Covering a molecule with small reduced density matrices: 8 electrons in 7 orbitals of the anion C[CH-][SiH3] with its C1–H6 bond stretched to 1.30 Å

The anion C₂H₇Si⁻ (SMILES C[CH-][SiH3], with its heavy atoms numbered from the left), with its C1–H6 bond stretched from 1.09 to 1.30 Å. Bond lengths in Å: C1–C2 1.52; C1–H4 1.11. We keep 8 electrons in 7 localized RHF/cc-pVDZ orbitals, and freeze the other 26. Filled in the mean field: 1 = σ(C1–C2), 2 = σ(C1–H4), 3 = sp(C2), 4 = σ(C1–H6). Empty: 5 = σ*(C1–H6), 6 = σ*(C1–H4), 7 = σ*(C1–C2).

H = Σ h_pq E_pq + ½ Σ (pq|rs)(E_pq E_rs − δ_qr E_ps), where E_pq = a_p†a_q + b_p†b_q, and a and b annihilate up and down electrons. Our bounds are for this finite model, defined by these rounded integrals, with h_pq = h_qp, (pq|rs) = (qp|rs) = (rs|pq) and all others zero. Repulsion integrals under 15 were replaced by their mean field. All energies are in millihartree.
h11 = −3477, h22 = −3109, h33 = −2317, h44 = −2918, h55 = −2441, h66 = −2346, h77 = −2562, h12 = −138, h13 = −48, h14 = −113, h15 = −54, h16 = −54, h17 = −178, h23 = 99, h24 = −114, h25 = −59, h26 = −410, h27 = −89, h34 = −17, h35 = 16, h36 = 64, h37 = 86, h45 = −427, h46 = −56, h47 = −82, h56 = 39, h57 = 40, h67 = 21
(11|11) = 691, (11|22) = 393, (11|33) = 404, (11|44) = 376, (11|55) = 414, (11|66) = 419, (11|77) = 629, (22|22) = 685, (22|33) = 229, (22|44) = 374, (22|55) = 406, (22|66) = 622, (22|77) = 390, (33|33) = 503, (33|44) = 234, (33|55) = 243, (33|66) = 243, (33|77) = 426, (44|44) = 611, (44|55) = 575, (44|66) = 387, (44|77) = 369, (55|55) = 593, (55|66) = 425, (55|77) = 409, (66|66) = 618, (66|77) = 417, (77|77) = 630
(12|12) = 15, (13|13) = 25, (14|14) = 15, (15|15) = 20, (16|16) = 19, (17|17) = 148, (24|24) = 15, (25|25) = 21, (26|26) = 151, (27|27) = 17, (37|37) = 25, (45|45) = 153, (46|46) = 17, (56|56) = 23, (57|57) = 21, (67|67) = 22
(11|12) = 16, (11|23) = −22, (11|26) = 95, (11|27) = 28, (11|37) = −26, (11|45) = 101, (11|47) = 25, (11|56) = −28, (22|12) = 20, (22|13) = −17, (22|16) = 27, (22|17) = 90, (22|36) = −34, (22|37) = −17, (22|45) = 98, (22|46) = 28, (22|57) = −25, (33|13) = 23, (33|17) = −88, (33|26) = 31, (33|27) = 17, (33|35) = −16, (33|36) = 34, (33|45) = 30, (33|47) = 16, (44|14) = 24, (44|15) = 27, (44|17) = 78, (44|24) = 23, (44|25) = 29, (44|26) = 80, (44|36) = −15, (44|67) = −23, (55|14) = 18, (55|15) = 19, (55|17) = 95, (55|24) = 17, (55|25) = 21, (55|26) = 99, (55|36) = −17, (55|37) = −16, (55|67) = −20, (66|16) = 17, (66|17) = 98, (66|36) = −33, (66|37) = −17, (66|45) = 109, (66|46) = 20, (66|57) = −19, (77|17) = −16, (77|23) = −17, (77|26) = 96, (77|27) = 22, (77|37) = −19, (77|45) = 101, (77|47) = 20, (77|56) = −23
(13|37) = −18, (14|15) = 15, (15|57) = 19, (16|67) = 18, (17|26) = 39, (17|36) = −23, (17|45) = 41, (24|25) = 16, (25|56) = 18, (26|45) = 42, (27|67) = 16, (46|56) = 17, (47|57) = 15

We want to raise a lower bound on the energy E of the lowest singlet by treating small clusters of orbitals exactly. Which clusters should they be, and how much does it matter that they agree where they overlap? The variational 2-RDM (two-electron reduced density matrix) lower bound, or bootstrap, is a semidefinite program. Its unknowns are the one- and two-body moments (expectation values), and it minimizes ⟨H⟩ under conditions that the true state meets. The moments that it finds, the minimizer, need not be those of any state. They can be taken real, and averaged over spin rotations. We start with the sum rules ⟨N⟩ = 8, ⟨E_pq N⟩ = 8⟨E_pq⟩ and ⟨S²⟩ = 0, and with ⟨O†O⟩ ≥ 0 for every O that removes two electrons (the P condition), adds two (Q) or moves one (G). At each step we try several further conditions, and keep the cheapest that gains at least three quarters as much as the best.

For orbital 1, say, α1 = a1†a1, β1 = b1†b1, α1′ = 1 − α1, n1 = E11, m1 = 2 − n1, S1 is its spin, and z1, s1 and d1 project on zero, single and double occupation. A configuration lists the number of electrons in each orbital. The upper bound comes from a trial state, here the lowest singlet eigenvector, at −13305.567. Its main configurations, with their weights rounded down, are 2222000 96.7%, 2220200 1.3%, 2022020 0.75%, 0222002 0.57%, 2121110 0.12%, 1221101 0.11%. Numbers are computed in floating point unless they are called proved. Proved bounds are rounded outwards. Unproved energies and gains can be off by 1 in their last digit, as we round them so that they add up. Working uses the printed numbers, an expectation value given without working uses the unrounded moments, and a 0 may be a small number rounded.

Step 1. P, Q and G give −13308.257, which leaves a gap of 2.690. We show a few of the moments, rounded, in units of 10⁻⁵. We mostly pick ones that differ a lot from the trial state's, or that a test below depends on.
moment | meaning | trial state | minimizer
z1 | σ(C1–C2) empty | 607 | 711
m1n5 | holes in σ(C1–C2) times electrons in σ*(C1–H6) | 219 | 1649
n5n7 | electrons in σ*(C1–H6) times electrons in σ*(C1–C2) | 176 | 1694
S1·S4 | spin correlation of σ(C1–C2) and σ(C1–H6) | −6 | 141
S1·S5 | spin correlation of σ(C1–C2) and σ*(C1–H6) | −2 | −122
E52² | a pair from σ(C1–H4) to σ*(C1–H6) | −1843 | −5116
E71E63 | electrons from σ(C1–C2) to σ*(C1–C2) and from sp(C2) to σ*(C1–H4) | 5128 | 6600
Against the trial state, the minimizer changes the terms of H that move no electrons by +3.98. Among the others, it saves most on moving a pair from σ(C1–H4) to σ*(C1–H6) (−0.69), then two electrons from σ(C1–C2) and sp(C2) to σ*(C1–H4) and σ*(C1–C2) (−0.68), then a pair from σ(C1–C2) to σ*(C1–H6) (−0.61).
With K = n5 + n6 + n7 electrons excited, ⟨K(K − 1)⟩/⟨K⟩ would be 1 for double excitations alone. It is 1.05 in the trial state and 1.90 in the minimizer, whose excitations come in larger bunches.

Erdahl's T1 condition is ⟨O†O + OO†⟩ ≥ 0 for any sum O of products of three annihilators. The three-body terms cancel. T2 is like T1, but for products of a creator followed by two annihilators. The negative eigenvalues of the whole T1 matrix, over spin orbitals, add up to −8741 in those units, with most weight on products of the orbitals 157 (6%), 256 (6%), 246 (5%) and 126 (5%). Those of T2 add up to −48653, led by 5†45 (3%), 5†47 (3%), 5†26 (2%) and 4†17 (2%).

To find the numbered tests, we scan thousands of simple inequalities at the minimizer, and pick a few that it breaks, favouring short ones with a large estimated gain.

(1) The spin of σ(C1–C2) can't pair fully with σ*(C1–H6) and σ*(C1–C2) at once. They have spin j ≤ 1, and its product with a spin ½ is at least −(j + 1)/2. So S1·(S5 + S7) ≥ −s1.
⟨s1 + S1·S5 + S1·S7⟩ = 256 + (−122) + (−203) = −69, which is impossible. The trial state gives 94.

(2) W = S1·S7 − S1·S4 vanishes unless σ(C1–C2) has an unpaired electron. If only orbital 7 has one too, W ≥ −¾, and if only 4 has, W ≥ −¼. If both have, W is 0 in the quartet and ±½√3 in the doublets. So, rounding down, W ≥ −⅞ s1.
⟨⅞ s1 + S1·S7 − S1·S4⟩ = ⅞(256) + (−203) − 141 = −120, which is impossible. The trial state gives 65.

We can ask that a few orbitals have a positive reduced density matrix, with only the electron numbers and spins that the other orbitals can complete. Its higher moments are new unknowns, shared with any other condition on those orbitals.
A condition's cost is its number of Lagrange multipliers: one for an equation or inequality, and r(r + 1)/2 for each spin block with r rows, which makes 3724 for P, Q and G. Its least eigenvalue is that of its matrix at the current minimizer, in the moments' units, with a row for each distinct product of operators. Its gain is the rise in the bound when we add it and solve again. A density matrix has a row for each allowed state. Higher moments are chosen to make the least eigenvalue as large as possible, even where kept conditions share them.
We rank the small sets of orbitals by an estimate of their gain, and try the leading ones and a few others. Once we have kept two sets of four orbitals, we rank only sets of three, and try a set of four only if a test points to it or it was a runner-up in the last step.
condition | cost | least eigenvalue | gain
density matrix of {1,4,7} | 105 | −21 | 0.344
density matrix of {1,5,7} | 105 | −16 | 0.215
density matrix of {2,4,6} | 105 | −15 | 0.341
density matrix of {2,5,6} | 105 | −13 | 0.375
density matrix of {3,5,7} | 105 | −12 | 0.029
density matrix of {1,2,4,6} | 902 | −5.4 | 0.839
density matrix of {2,4,5,6} | 902 | −7.4 | 0.725
We keep the density matrix of {1,2,4,6}, and the gap falls to 1.851.

T2′ extends T2 by letting each of its two squares add its own single annihilators, on any of the same orbitals, to O. Braces limit O to some orbitals. Doublet or quartet limits O to that spin. An independent density matrix keeps its higher moments to itself, which matters only if it has two or more orbitals in common with another. Three-positivity is ⟨O†O⟩ ≥ 0 for every O with terms of degree one and three, with the three-body moments as new unknowns.
How much of that density matrix was needed? Each of these follows from it, and is tried in its place.
condition | cost | least eigenvalue | gain | part of its gain
T1 on {1,2,4,6} | 220 | −157 | 0.413 | 49%
quartet T2 on {1,2,4,6} | 300 | −130 | 0.238 | 28%
density matrices of {1,2,4}, {1,2,6}, {1,4,6} and {2,4,6} | 420 | −15 | 0.552 | 66%
independent density matrices of {1,2,4}, {1,2,6}, {1,4,6} and {2,4,6} | 420 | – | 0.539 | 64%
T2′ on {1,2,4,6} | 2928 | −276 | 0.665 | 79%
T1 on {1,2,4,6} plus T2′ on {1,2,4,6} | 3148 | – | 0.667 | 79%
three-positivity on {1,2,4,6} | 5732 | −191 | 0.779 | 93%

Step 2.
moment | meaning | trial state | minimizer
z1 | σ(C1–C2) empty | 607 | 696
m1n5 | holes in σ(C1–C2) times electrons in σ*(C1–H6) | 219 | 1676
n5n7 | electrons in σ*(C1–H6) times electrons in σ*(C1–C2) | 176 | 1675
E51E75 | electrons from σ(C1–C2) to σ*(C1–H6) and from σ*(C1–H6) to σ*(C1–C2) | 15 | −193
E71E63 | electrons from σ(C1–C2) to σ*(C1–C2) and from sp(C2) to σ*(C1–H4) | 5128 | 6656
⟨K(K − 1)⟩/⟨K⟩ is 1.71, against 1.05 in the trial state.

(3) This tests the amplitude for moving an electron from σ(C1–C2) to σ*(C1–C2) with the T2 operators u = b1†a1a7, v = b5†a1a5 and w = b2†a1a2, writing (u,v) for ⟨u†v + vu†⟩.
(u,u) = ⟨α1β1′α7 + α1′β1α7′⟩ = ⟨α1′ − α1′β1′ − α1′α7 + β1′α7⟩ = 826 − 696 − 811 + 673 = −8, which is already impossible
(v,v) = ⟨α1α5β5′ + α1′α5′β5⟩ = ⟨α5 − α1′α5 + α1′β5 − α5β5⟩ = 1679 − 424 + 414 − 1539 = 130
(w,w) = ⟨α1α2β2′ + α1′α2′β2⟩ = ⟨β2′ + α1′α2′ − α1′β2′ − α2′β2′⟩ = 954 + 104 − 106 − 815 = 137
(u,v) = ⟨−a7†b5†b1a5⟩ = 79
(u,w) = ⟨−a7†b2†b1a2⟩ = −57
(v,w) = ⟨−a2†b5†b2a5⟩ = −29
For O = 6u − 2v + w, (O,O) = 36(−8) + 4(130) + 137 − 24(79) + 12(−57) − 4(−29) = −2095, which is impossible. The trial state gives 1115.

(4) The spin of σ*(C1–C2) can couple to σ(C1–C2) only while that holds one electron, and S1·S7 is −¾ in a singlet and ¼ in a triplet. So S1·S7 ≥ −¾ s1.
⟨¾ s1 + S1·S7⟩ = ¾(259) + (−207) = −12.75, which is impossible. The trial state gives 21.5.

condition | cost | least eigenvalue | gain if independent | gain
density matrix of {1,7} | 15 | −2.2 | – | 0.007
density matrix of {1,4,7} | 105 | −19 | 0.313 | 0.318
density matrix of {1,5,7} | 105 | −12 | – | 0.212
density matrix of {2,3,5} | 105 | −0.22 | – | 0.000
density matrix of {4,5,7} | 105 | −30 | – | 0.159
density matrix of {1,2,5,7} | 902 | −5.3 | 0.435 | 0.449
density matrix of {1,3,4,7} | 902 | −6.9 | 0.459 | 0.462
density matrix of {1,4,5,7} | 902 | −13 | 0.457 | 0.461
We keep the density matrix of {1,3,4,7}, and the gap falls to 1.389.

Step 3.
moment | meaning | trial state | minimizer
d6 | σ*(C1–H4) doubly occupied | 807 | 866
m4n7 | holes in σ(C1–H6) times electrons in σ*(C1–C2) | 181 | 607
n5n7 | electrons in σ*(C1–H6) times electrons in σ*(C1–C2) | 176 | 673
S3·S6 | spin correlation of sp(C2) and σ*(C1–H4) | −58 | −68
E71E63 | electrons from σ(C1–C2) to σ*(C1–C2) and from sp(C2) to σ*(C1–H4) | 5128 | 6524
⟨K(K − 1)⟩/⟨K⟩ is 1.38, against 1.05 in the trial state.

The negative eigenvalues of T1 add up to −4270, led by 256 (7%), 267 (7%), 126 (7%) and 157 (7%). Those of T2 add up to −16739, led by 5†26 (4%), 7†26 (4%), 6†45 (3%) and 2†36 (3%).

(5) This tests the amplitude for moving an electron from σ(C1–C2) to sp(C2) with the T2 operators u = b6†a2a6, v = b3†a2a3 and w = b3†a1a2.
(u,u) = ⟨α2α6β6′ + α2′α6′β6⟩ = ⟨α6 − α2′α6 + α2′β6 − α6β6⟩ = 995 − 931 + 817 − 866 = 15
(v,v) = ⟨α2α3β3′ + α2′α3′β3⟩ = ⟨β3′ + α2′α3′ − α2′β3′ − α3′β3′⟩ = 113 + 66 − 45 − 45 = 89
(w,w) = ⟨α1α2β3′ + α1′α2′β3⟩ = ⟨β3′ + α1′α2′ − α1′β3′ − α2′β3′⟩ = 113 + 89 − 34 − 45 = 123
(u,v) = ⟨−a3†b6†b3a6⟩ = −46
(u,w) = ⟨a6†b3†b6a1⟩ = −7
(v,w) = ⟨a3†a1α2′ − a3†a1β3′⟩ = −24 − 11 = −35
For O = 6u + 3v + w, (O,O) = 36(15) + 9(89) + 123 + 36(−46) + 12(−7) + 6(−35) = −486, which is impossible. The trial state gives 422.

condition | cost | least eigenvalue | gain if independent | gain
density matrix of {1,2,7} | 105 | −3.8 | 0.048 | 0.064
density matrix of {1,5,7} | 105 | −2.0 | 0.009 | 0.009
density matrix of {2,3,5} | 105 | −0.66 | – | 0.001
density matrix of {2,3,6} | 105 | −2.9 | 0.043 | 0.047
density matrix of {4,5,6} | 105 | −4.7 | 0.043 | 0.062
density matrix of {1,2,3,6} | 902 | −1.4 | 0.126 | 0.161
The last addition has cut the gain of the density matrix of {1,5,7} from 0.212 to 0.009. We keep the density matrix of {1,2,3,6}, and the gap falls to 1.228.

Step 4.
moment | meaning | trial state | minimizer
z1 | σ(C1–C2) empty | 607 | 639
m4n7 | holes in σ(C1–H6) times electrons in σ*(C1–C2) | 181 | 607
n5n7 | electrons in σ*(C1–H6) times electrons in σ*(C1–C2) | 176 | 665
E52E64 | electrons from σ(C1–H4) to σ*(C1–H6) and from σ(C1–H6) to σ*(C1–H4) | 3764 | 4492
E72E21 | electrons from σ(C1–H4) to σ*(C1–C2) and from σ(C1–C2) to σ(C1–H4) | 11 | 147
Against the trial state, the minimizer changes the terms of H that move no electrons by +2.70. Among the others, it saves most on moving two electrons from σ(C1–H4) and σ(C1–H6) to σ*(C1–H6) and σ*(C1–H4) (−0.43), then a pair from σ(C1–H6) to σ*(C1–H6) (−0.40), then two electrons from σ(C1–C2) and sp(C2) to σ*(C1–H4) and σ*(C1–C2) (−0.34).
⟨K(K − 1)⟩/⟨K⟩ is 1.35, against 1.05 in the trial state.

(6) This tests the amplitude for moving two electrons from σ(C1–C2) and σ*(C1–H4) to σ(C1–H4) and σ*(C1–C2) with the T2 operators u = b1†a1a7, v = b2†a1a2 and w = b6†a2a7.
(u,u) = ⟨α1β1′α7 + α1′β1α7′⟩ = ⟨α1′ − α1′β1′ − α1′α7 + β1′α7⟩ = 793 − 639 − 769 + 624 = 9
(v,v) = ⟨α1α2β2′ + α1′α2′β2⟩ = ⟨β2′ + α1′α2′ − α1′β2′ − α2′β2′⟩ = 967 + 84 − 93 − 828 = 130
(w,w) = ⟨α2β6′α7 + α2′β6α7′⟩ = ⟨α7 + α2′β6 − α2′α7 − β6α7⟩ = 825 + 821 − 104 − 110 = 1432
(u,v) = ⟨−a7†b2†b1a2⟩ = −47
(u,w) = ⟨−a1†b6†b1a2⟩ = −2
(v,w) = ⟨a7†b2†b6a1⟩ = 334
For O = 7u + 4v − w, (O,O) = 49(9) + 16(130) + 1432 + 56(−47) − 14(−2) − 8(334) = −1323, which is impossible. The trial state gives 1652.

condition | cost | least eigenvalue | gain if independent | gain
density matrix of {1,2,7} | 105 | −4.0 | 0.045 | 0.061
density matrix of {1,4,5} | 105 | −1.7 | 0.015 | 0.023
density matrix of {2,3,5} | 105 | 0.89 | 0.000 | 0.000
density matrix of {4,5,6} | 105 | −3.6 | 0.036 | 0.069
density matrix of {4,5,7} | 105 | −3.9 | 0.022 | 0.044
density matrix of {1,2,6,7} | 902 | −2.6 | 0.099 | 0.132
We keep the density matrix of {1,2,6,7}, and the gap falls to 1.096.

Step 5.
moment | meaning | trial state | minimizer
n5n6 | electrons in σ*(C1–H6) times electrons in σ*(C1–H4) | 201 | 599
n5n7 | electrons in σ*(C1–H6) times electrons in σ*(C1–C2) | 176 | 634
E54² | a pair from σ(C1–H6) to σ*(C1–H6) | −23471 | −23766
E75m1 | an electron from σ*(C1–H6) to σ*(C1–C2), times holes in σ(C1–C2) | −31 | 94
E52E64 | electrons from σ(C1–H4) to σ*(C1–H6) and from σ(C1–H6) to σ*(C1–H4) | 3764 | 4717
⟨K(K − 1)⟩/⟨K⟩ is 1.32, against 1.05 in the trial state.

The negative eigenvalues of T1 add up to −3259, led by 145 (9%), 267 (9%), 256 (8%) and 157 (7%). Those of T2 add up to −12313, led by 5†26 (4%), 5†45 (4%), 5†17 (3%) and 7†45 (3%).

(7) This tests the amplitude for moving an electron from σ*(C1–H6) to σ*(C1–C2) with the T2 operators u = b5†a1a7, v = b7†a1a7 and w = b6†a1a7.
(u,u) = ⟨α1β5′α7 + α1′β5α7′⟩ = ⟨α7 + α1′β5 − α1′α7 − β5α7⟩ = 817 + 147 − 763 − 160 = 41
(v,v) = ⟨α1α7β7′ + α1′α7′β7⟩ = ⟨α7 − α1′α7 + α1′β7 − α7β7⟩ = 817 − 763 + 619 − 657 = 16
(w,w) = ⟨α1β6′α7 + α1′β6α7′⟩ = ⟨α7 + α1′β6 − α1′α7 − β6α7⟩ = 817 + 82 − 763 − 74 = 62
(u,v) = ⟨b7†b5α1′ − b7†b5α7⟩ = 34 − (−8) = 42
(u,w) = ⟨b6†b5α1′ − b6†b5α7⟩ = −36 − 38 = −74
(v,w) = ⟨b7†b6α1′ − b7†b6α7⟩ = −4 − (−3) = −1
For O = 2u − 2v + w, (O,O) = 4(41) + 4(16) + 62 − 8(42) + 4(−74) − 4(−1) = −338, which is impossible. The trial state gives 254.

condition | cost | least eigenvalue | gain if independent | gain
density matrix of {1,5,7} | 105 | −3.1 | 0.018 | 0.018
density matrix of {2,4,5} | 105 | −2.5 | 0.046 | 0.057
density matrix of {3,5,7} | 105 | 0.05 | 0.000 | 0.000
density matrix of {4,5,7} | 105 | −4.2 | 0.026 | 0.050
density matrix of {1,5,6,7} | 902 | −2.2 | 0.108 | 0.169
We keep the density matrix of {1,5,6,7}, and the gap falls to 0.927.

These five additions cost 4510. Leaving out each addition in turn would lose 0.582, 0.174, 0.149, 0.086 and 0.169. For comparison, P, Q and G would leave 1.319 with the density matrices of all triples at a cost of 3675, or 0.744 with all of T1 at a cost of 6958, or 0.052 with all of T2′ at a cost of 74781.

For the conditions that we kept, the Lagrange multipliers write H as a constant plus terms with nonnegative expectation values (a sum-of-squares certificate, too long to print). Rounding them and the trial state, checking in exact arithmetic and rounding the result outwards proves −13306.495 ≤ E ≤ −13305.566.
Evaluating the certificate in the trial state shows where the remaining gap is, rounded so as to add up: 0.061 in P, 0.118 in Q, 0.430 in G, 0.087 in the density matrix of {1,2,4,6}, 0.116 in the density matrix of {1,3,4,7}, 0.023 in the density matrix of {1,2,3,6}, 0.044 in the density matrix of {1,2,6,7} and 0.048 in the density matrix of {1,5,6,7}.